Seven particles with a power-law potential in two dimensions: the lowest level of each permutation symmetry

Seven particles of equal mass move in the two-dimensional continuum at zero total momentum, with H = Σpᵢ²/2m + Σv(rᵢⱼ) over 21 pairs and v(r) = r⁶. Units are ħ = m = 1. Functions of their positions are sorted by Young diagrams, from the symmetric [7] to the antisymmetric [1,1,1,1,1,1,1]. Bound the bottom E of the spectrum for each diagram. Which orderings follow?

Bounds and ranges are rounded outwards (lower ends down, upper ends up). Gaps come from the printed numbers.

Pairs. At zero total momentum H is the sum over pairs of ap² + v with a = 2/7 (Hall–Post), so an even pair is above that operator's lowest even level, and an odd pair above its lowest odd one. These are at least 1.019 and 2.461. On average, even pairs outnumber odd ones by the diagram's content, Σ(column − row).
Stars. H is also half the sum, over each choice of a central particle, of the others moving independently around it in ap² + v with a = 1/6 (Lévy-Leblond). They must fill its levels as if each column of the diagram were one kind of fermion. Let Fₙ be the sum of the lowest n states; labels such as 1p count the levels within a partial wave. A column of length n then contributes [(7 − n)Fₙ + nFₙ₋₁]/2. The lowest states are at or above 0.680 (1s), 1.642 (1p ×2), 2.822 (1d ×2) and 3.116 (2s).
diagram | content | even, odd pairs | pairs: E ≥
[7] | 21 | 21, 0 | 21.39
[6,1] | 14 | 17.5, 3.5 | 26.44
[5,2] | 9 | 15, 6 | 30.05
[5,1,1] | 7 | 14, 7 | 31.49
[4,3] | 6 | 13.5, 7.5 | 32.21
[4,2,1] | 3 | 12, 9 | 34.37
[4,1,1,1] | 0 | 10.5, 10.5 | 36.54
[3,3,1] | 1 | 11, 10 | 35.81
[3,2,2] | −1 | 10, 11 | 37.26
[3,2,1,1] | −3 | 9, 12 | 38.70
[3,1,1,1,1] | −7 | 7, 14 | 41.58
[2,2,2,1] | −6 | 7.5, 13.5 | 40.86
[2,2,1,1,1] | −9 | 6, 15 | 43.02
[2,1,1,1,1,1] | −14 | 3.5, 17.5 | 46.63
[1,1,1,1,1,1,1] | −21 | 0, 21 | 51.68
Stars beat pairs for none of these; for [1,1,1,1,1,1,1] they give 3.5 F₆ ≥ 44.53.

Upper bounds come from one determinant for each column, a product that has exactly that symmetry because the columns fill nested sets of oscillator orbitals, the lowest being exp(−r²/2s), filled in the order x, y, xx, xy, …. With Q quanta, their internal kinetic energy is (Q + 6)/2s, and their potential energy is a sum of Talmi integrals Iₖ, the means of v in the densities r²ᵏ exp(−r²/2s). As v is convex in r², any tangent α + λr² lies below it, and that solvable problem bounds E from the same side (envelope theory). The gap to the best lower bound is relative to the trial state's kinetic energy.
diagram | Q | ⟨V⟩ | s | E ≤ | envelope: E ≥ | gap
[7] | 0 | 21I₀ | 0.177 | 22.54 | 14.40 | 6.8%
[6,1] | 1 | (35/2)I₀ + (7/2)I₁ | 0.167 | 28.01 | 18.14 | 7.5%
[5,2] | 2 | (59/4)I₀ + (11/2)I₁ + (3/4)I₂ | 0.158 | 33.70 | 22.17 | 14%
[5,1,1] | 2 | 14I₀ + 7I₁ | 0.16 | 33.26 | 22.17 | 7.1%
[4,3] | 3 | (51/4)I₀ + 6I₁ + (9/4)I₂ | 0.152 | 39.60 | 26.45 | 25%
[4,2,1] | 3 | (23/2)I₀ + (17/2)I₁ + I₂ | 0.154 | 38.96 | 26.45 | 16%
[4,1,1,1] | 4 | (81/8)I₀ + 10I₁ − (11/8)I₂ + (9/4)I₃ | 0.144 | 46.39 | 30.98 | 28%
[3,3,1] | 4 | (39/4)I₀ + (17/2)I₁ + (11/4)I₂ | 0.149 | 44.88 | 30.98 | 27%
[3,2,2] | 4 | 9I₀ + 10I₁ + 2I₂ | 0.15 | 44.52 | 30.98 | 22%
[3,2,1,1] | 5 | (131/16)I₀ + (181/16)I₁ − (27/16)I₂ + (51/16)I₃ | 0.14 | 52.50 | 35.74 | 35%
[3,1,1,1,1] | 6 | (25/4)I₀ + (107/8)I₁ − (7/2)I₂ + (39/8)I₃ | 0.136 | 58.88 | 40.73 | 39%
[2,2,2,1] | 6 | 6I₀ + (99/8)I₁ − (3/4)I₂ + (27/8)I₃ | 0.138 | 58.05 | 40.73 | 40%
[2,2,1,1,1] | 7 | (79/16)I₀ + (221/16)I₁ − (63/16)I₂ + (99/16)I₃ | 0.133 | 65.20 | 45.92 | 39%
[2,1,1,1,1,1] | 8 | 3I₀ + 17I₁ − 8I₂ + 9I₃ | 0.13 | 71.88 | 51.32 | 38%
[1,1,1,1,1,1,1] | 11 | (173/8)I₁ − (39/2)I₂ + (207/8)I₃ − (53/4)I₄ + (25/4)I₅ | 0.119 | 95.32 | 68.68 | 37%

What follows. The bounds order 69 of the 105 pairs of diagrams, through chains of these steps: [7] is below [6,1]; [6,1] is below [5,2], [5,1,1] and [4,3]; [5,2] and [5,1,1] are below [4,2,1], [4,1,1,1], [3,3,1], [3,2,2] and [3,2,1,1]; [4,3] and [4,2,1] are below [3,1,1,1,1], [2,2,2,1], [2,2,1,1,1] and [2,1,1,1,1,1]; [4,1,1,1] is below [2,1,1,1,1,1] and [1,1,1,1,1,1,1]; [3,3,1] and [3,2,2] are below [2,2,1,1,1] and [2,1,1,1,1,1]; and more. The step from [7] to [6,1] costs between 3.9 and 6.7.